Concavity in a coupling for two electrons on a star with three arms

The bonds ⟨ij⟩ are 1–2, 1–3, 1–4. An up and a down electron hop with amplitude −t, and have energy U on the same site and V on bonded sites. Bound the lowest eigenvalue E(U) over the whole range given, and at its midpoint the ground-state mean O of dH/dU, which is the projector on sharing a site.
  (a) t = 2; V = 0; 1 ≤ U ≤ 5
  (b) t = 1; V = −2; 3 ≤ U ≤ 5
  (c) t = 2; V = 3; 0 ≤ U ≤ 6
  (d) t = 1; V = 2; −3 ≤ U ≤ −1

Bounds are rounded outwards (lower ones down, upper ones up). Percentages come from the rounded numbers as printed.

(a) Let ψ depend on the particles' sites, in the order named. No off-diagonal element is positive, so by Perron–Frobenius some ground state is nonnegative and has every symmetry. Up to the site permutations (2 3 4) and (2 3), and exchanging the electrons, the amplitudes (with their weights) are ψ₁ on [1,1] (1), ψ₂ on [1,2] (6), ψ₃ on [2,2] (3), ψ₄ on [2,3] (6). The weight w counts the configurations that share an amplitude. H is symmetric for the squared norm Σ wψ², and ⟨H⟩ = Σ wψ(Hψ)/Σ wψ². On the amplitudes, H acts as
  (Hψ)₁ = Uψ₁ − 12ψ₂
  (Hψ)₂ = −2ψ₁ − 2ψ₃ − 4ψ₄
  (Hψ)₃ = −4ψ₂ + Uψ₃
  (Hψ)₄ = −4ψ₂

For any positive ψ, the lowest level is a weighted average of the entry-by-entry ratios Hψ/ψ, as the overlap of ψ with that nonnegative ground state shows. So the least ratio is a lower bound (Barta). Barta's bound at the two ends:
  at U = 1, ψ = (60, 38, 20, 23) gives Hψ = (−396, −252, −132, −152) and E ≥ −126/19 ≥ −6.64
  at U = 5, ψ = (48, 43, 16, 30) gives Hψ = (−276, −248, −92, −172) and E ≥ −248/43 ≥ −5.77
A minimum of linear functions is concave, so in between E lies above the chord through these bounds: E ≥ −6.8575 + 0.2175U.

The trial state (12, 9, 4, 6) gives
  E ≤ [−1296 − 3024 − 432 − 1296 + (144 + 48)U]/(144 + 486 + 48 + 216) = (−6048 + 192U)/894,
so −6.205 ≤ E(3) ≤ −6.12. The midpoint's ground state is a trial state at both ends, so E(midpoint ± s) ≤ E(midpoint) ± sO. Thus (−5.77 + 6.12)/2 ≤ O ≤ (−6.12 + 6.64)/2, or 0.175 ≤ O ≤ 0.260. Numerically (uncertified) E(3) ≈ −6.122 and O ≈ 0.212, so the range is 40% of |O|.

(b) Now
  (Hψ)₁ = Uψ₁ − 6ψ₂
  (Hψ)₂ = −ψ₁ − 2ψ₂ − ψ₃ − 2ψ₄
  (Hψ)₃ = −2ψ₂ + Uψ₃
  (Hψ)₄ = −2ψ₂

Barta's bound at the two ends:
  at U = 3, ψ = (33, 39, 11, 19) gives Hψ = (−135, −160, −45, −78) and E ≥ −78/19 ≥ −4.11
  at U = 5, ψ = (33, 49, 11, 25) gives Hψ = (−129, −192, −43, −98) and E ≥ −3.92
The chord gives E ≥ −4.395 + 0.095U.

The trial state (3, 4, 1, 2) gives
  E ≤ [−72 − 384 − 24 − 96 + (9 + 3)U]/(9 + 96 + 3 + 24) = (−576 + 12U)/132,
so −4.015 ≤ E(4) ≤ −4. The ends then give (−3.92 + 4) ≤ O ≤ (−4 + 4.11), or 0.080 ≤ O ≤ 0.110. Numerically E(4) ≈ −4.000 and O ≈ 0.091, so the range is 33% of |O|.

(c) Now
  (Hψ)₁ = Uψ₁ − 12ψ₂
  (Hψ)₂ = −2ψ₁ + 3ψ₂ − 2ψ₃ − 4ψ₄
  (Hψ)₃ = −4ψ₂ + Uψ₃
  (Hψ)₄ = −4ψ₂

Barta's bound at the two ends:
  at U = 0, ψ = (15, 7, 5, 5) gives Hψ = (−84, −39, −28, −28) and E ≥ −28/5 = −5.6
  at U = 6, ψ = (50, 42, 17, 41) gives Hψ = (−204, −172, −66, −168) and E ≥ −168/41 ≥ −4.10
The chord gives E ≥ −5.6 + 0.25U.

The trial state (13, 8, 4, 7) gives
  E ≤ [−1248 − 1824 − 384 − 1344 + (169 + 48)U]/(169 + 384 + 48 + 294) = (−4800 + 217U)/895,
so −4.850 ≤ E(3) ≤ −4.63. The ends then give (−4.1 + 4.63)/3 ≤ O ≤ (−4.63 + 5.6)/3, or 0.176 ≤ O ≤ 0.324. Numerically E(3) ≈ −4.639 and O ≈ 0.239, so the range is 62% of |O|.

(d) Now
  (Hψ)₁ = Uψ₁ − 6ψ₂
  (Hψ)₂ = −ψ₁ + 2ψ₂ − ψ₃ − 2ψ₄
  (Hψ)₃ = −2ψ₂ + Uψ₃
  (Hψ)₄ = −2ψ₂

Barta's bound at the two ends:
  at U = −3, ψ = (54, 13, 18, 6) gives Hψ = (−240, −58, −80, −26) and E ≥ −58/13 ≥ −4.47
  at U = −1, ψ = (57, 20, 19, 13) gives Hψ = (−177, −62, −59, −40) and E ≥ −59/19 ≥ −3.11
The chord gives E ≥ −2.43 + 0.68U.

The trial state (14, 4, 5, 2) gives
  E ≤ [−336 − 360 − 120 − 96 + (196 + 75)U]/(196 + 96 + 75 + 24) = (−912 + 271U)/391,
so −3.790 ≤ E(−2) ≤ −3.71. The ends then give (−3.11 + 3.71) ≤ O ≤ (−3.71 + 4.47), or 0.600 ≤ O ≤ 0.760. Numerically E(−2) ≈ −3.722 and O ≈ 0.677, so the range is 24% of |O|.